Weighted clusters for the spin-1/2 Heisenberg model in a field on the bilayer martini lattice, J = (1, 1, 1, 1), h = 0.6

Spins 1/2 sit on the infinite bilayer martini lattice. Its 2D cell has eight sites (A1 to A6, B1, B2), and B1(0,−1) is B1 shifted by (0,−1) cells. Each cell's 16 bonds form four symmetry classes:
class 1, J₁ = 1: A1–A2, A1–A4, A2–A4, A3–A5, A3–A6, A5–A6 (in a layer, making triangles)
class 2, J₂ = 1: A1–B1(0,−1), A2–B1(−1,0), A3–B2(−1,0), A4–B1, A5–B2, A6–B2(0,−1) (in a layer, making three-arm stars)
class 3, J₃ = 1: A1–A6, A2–A3, A4–A5 (rungs, making dimers)
class 4, J₄ = 1: B1–B2 (rungs, making dimers)
H = Σ J Sᵢ·Sⱼ − h Σ Sᶻᵢ counts each bond once, with h = 0.6 and ħ = 1. Bound the ground-state energy per site, e.

Bounds are rounded outwards (lower ones down, upper ones up). Unless stated otherwise, gaps and percentages come from the printed numbers.

Let c₁, c₂, c₃, c₄ be the means of ⟨S·S⟩ over each class and m(A), m(B) those of ⟨Sᶻ⟩ over each letter's sites. Then e = 0.75 c₁ + 0.75 c₂ + 0.375 c₃ + 0.125 c₄ − 0.45 m(A) − 0.15 m(B). Let each bond take the field 0.15 |J| from an A site and 0.15 |J| from a B site. One bond splits by its total Sᶻ, with levels −0.75, 0.25, 0.1, 0.4. Term by term, e ≥ −2 × 0.75 = −1.5000.

Any state bounds e from above. These repeat a unit along the given cell vectors, perhaps with commuting or disjoint gates on top, so that interval arithmetic can evaluate them on the infinite lattice.
optimized unit | repeated by | e ≤
24 unentangled spins | (1,1) (1,−2) | −0.4312
24 spins with 48 commuting gates exp(−iθSᶻSᶻ), one a bond, in local axes | (1,1) (1,−2) | −0.5620
one 16-site and one 8-site cluster | (1,1) (1,−2) | −0.5614
one 16-site and one 8-site cluster joined by five 4-site gates | (1,1) (1,−2) | −0.5953

For Anderson's cluster bound, spread one cell's total couplings, 6 for c₁, 6 for c₂, 3 for c₃, 1 for c₄, −3.6 for m(A) and −1.2 for m(B), over the matching terms in a cluster, to make an operator W. Averaged over its symmetry copies, ⟨W⟩ = 8e in the ground state, so e ≥ λ/8 for its lowest eigenvalue λ. The weights can be tuned, and other terms added with weights that cancel over equivalent places, since neither changes that average. These are five of 31 clusters tried with tuned weights, each the best trade-off of bound and simplicity in its size range, except IV, picked as a weaker contrast:
I, A1 with its four neighbours and one further site: A1, B1(0,−1), A6, B2(0,−1), A2, A4
II, A1 with its four neighbours and three further sites: A1, B1(0,−1), A6, B2(0,−1), A2, A4, A5(0,−1), A3(1,−1)
III, a square with two of its six neighbours and six further sites: A1, A2, A3, A6, A4, A5, B1, B2, A1(0,1), A2(1,0), A3(1,0), A6(0,1)
IV, a class-1 triangle with its six neighbours and three further sites: A1, A2, A4, A3, A5, A6, B1, B1(−1,0), B1(0,−1), B2, B2(−1,0), B2(0,−1)
V, A1 with its four neighbours and nine further sites: A1, B1(0,−1), A6, B2(0,−1), A2, A4, A3, A5, A4(0,−1), A2(1,−1), B1, B1(−1,0), A5(0,−1), A3(1,−1)

The table has certified lower bounds on e, with the number of free weights in brackets. The gap is from a row's best bound to the best trial state's energy, relative to that energy's magnitude, 0.5953.
cluster | sites | bonds by class | equal weights | tuned weights | added pair terms | added three-site terms | gap | seconds
I | 6 | 3+2+1+1 | −0.8314 | −0.7334 (5) | −0.7321 (11) | −0.7319 (20) | 23% | 0.2
II | 8 | 3+4+1+1 | −0.8037 | −0.6695 (7) | −0.6558 (19) | −0.6537 (45) | 9.8% | 1
III | 12 | 6+6+5+1 | −0.6721 | −0.6450 (6) | −0.6405 (22) | −0.6351 (72) | 6.7% | 16
IV | 12 | 6+6+3+3 | −0.7123 | none free | none free | none free | 20% | 0.6
V | 14 | 6+8+5+1 | −0.6829 | −0.6400 (16) | −0.6325 (78) | not run | 6.2% | 42
On V, tuned weights close 49% of the gap from −0.6829 and added pair terms 8.6%. The 8 sites of II beat the 12 of IV by 0.0586.

Number the sites of III from 1 to 12. Each row's terms share its weight evenly.
for | terms | equal weight | mean in a ground state of that W | tuned weight
c₁ | 1–2, 3–4 | 2 | −0.344 | 1.28
c₁ | 1–5, 2–5, 3–6, 4–6 | 4 | −0.164 | 4.72
c₂ | 5–7, 6–8 | 2 | −0.317 | 3.28
c₂ | 7–9, 7–10, 8–11, 8–12 | 4 | −0.388 | 2.72
c₃ | 1–4, 2–3 | 1.2 | −0.508 | 0.19
c₃ | 5–6 | 0.6 | −0.462 | 2.37
c₃ | 9–12, 10–11 | 1.2 | −0.529 | 0.44
c₄ | 7–8 | 1 | −0.315 | 1
m(A) | 1, 2, 3, 4 | −1.44 | 0.0004 | −0.87
m(A) | 5, 6 | −0.72 | −0.007 | −1.94
m(A) | 9, 10, 11, 12 | −1.44 | −0.011 | −0.79
m(B) | 7, 8 | −1.2 | 0.028 | −1.2
Equal weights let c₁ be −0.344 on 1–2 but −0.164 on the equivalent 1–5. Tuning gives these two terms the weights 0.64 and 1.2, and both means become −0.200 in a mixture of the tuned W's lowest states. For total Sᶻ = −2, −1, 0, 1, 2, W's lowest levels are −4.2850, −4.7860, −5.1598, −5.1594, −5.0529, and no other sector goes below the least of them. With these rounded weights, interval Cholesky factorization proves W ≥ −5.1599, so e ≥ −0.6450.

That optimum still tells apart operators that the lattice makes equivalent. Added terms equalize the sets (a), (b) and (c) in turn, each the best of up to four tried, using three of the 16 further free weights.
set | added terms | mean just before its turn | weight
(a) | SˣSˣ + SʸSʸ on 5–11, 5–12, 6–9, 6–10 | −0.128 | 0.42
(a) | SˣSˣ + SʸSʸ on 9–11, 10–12 | −0.191 | −0.42
(b) | SˣSˣ + SʸSʸ on 1–3, 2–4 | 0.061 | −0.7
(b) | SˣSˣ + SʸSʸ on 1–6, 2–6, 3–5, 4–5 | 0.090 | 0.7
(c) | Sᶻ₁Sᶻ₃, Sᶻ₂Sᶻ₄ | 0.024 | −0.63
(c) | Sᶻ₁Sᶻ₆, Sᶻ₂Sᶻ₆, Sᶻ₃Sᶻ₅, Sᶻ₄Sᶻ₅ | 0.044 | 0.63
The twelve earlier weights are now 0.94, 5.06, 3.33, 2.67, 0.18, 2.53, 0.29, 1, −0.86, −2.05, −0.69, −1.2. With this rounding, W ≥ −5.1372, so e ≥ −0.6422, a gain of 0.0028. With unrounded weights, the three steps bring 61.6%, 8.8% and 29.6% of the gain. The table's −0.6405 comes from a separate certificate, with all 22 free weights tuned to seven decimals.

The best lower bound is the table's entry for V with added pair terms, whose certificate isn't printed. So −0.6325 ≤ e ≤ −0.5953, which is 0.1641 to 0.2013 below the unentangled state's −0.4312. Diagonalizing 16 sites with periods (1,0) (1,−2) gives an uncertified −0.5945, which the upper bound rules out for the infinite lattice.
uncertified mean | optimum of cluster V | best trial state | difference × coefficient in e
c₁ | −0.1882 | −0.1690 | 0.0144
c₂ | −0.3428 | −0.3067 | 0.0271
c₃ | −0.4497 | −0.4477 | 0.0008
c₄ | −0.3522 | −0.3521 | 0.00001
m(A) | 0.0376 | 0.0454 | −0.0035
m(B) | 0.0304 | 0.0417 | −0.0017
The last column adds up to 0.0371, which differs from cluster V's gap of 0.0372 owing to rounding.

Retuning cluster III, without added terms, at other values of h gives these bounds, beside some of its uncertified means:
h | e ≥ | m(A) | m(B)
0 | −0.6383 | 0.00 | 0.00
0.2 | −0.6384 | −0.0001 | 0.01
0.4 | −0.6402 | 0.01 | 0.02
0.8 | −0.6541 | 0.07 | 0.05
1 | −0.6694 | 0.09 | 0.06
1.4 | −0.7097 | 0.14 | 0.10
Used as a trial state at another h, the original ground state has energy e + (−0.75 m(A) − 0.25 m(B))(h − 0.6), which can't be below that row's bound. Since e ≤ −0.5953, h = 1.4 gives 0.75 m(A) + 0.25 m(B) ≤ (−0.7097 + 0.5953)/(−0.8) ≤ 0.143 and h = 0 gives 0.75 m(A) + 0.25 m(B) ≥ (−0.6383 + 0.5953)/0.6 ≥ −0.072.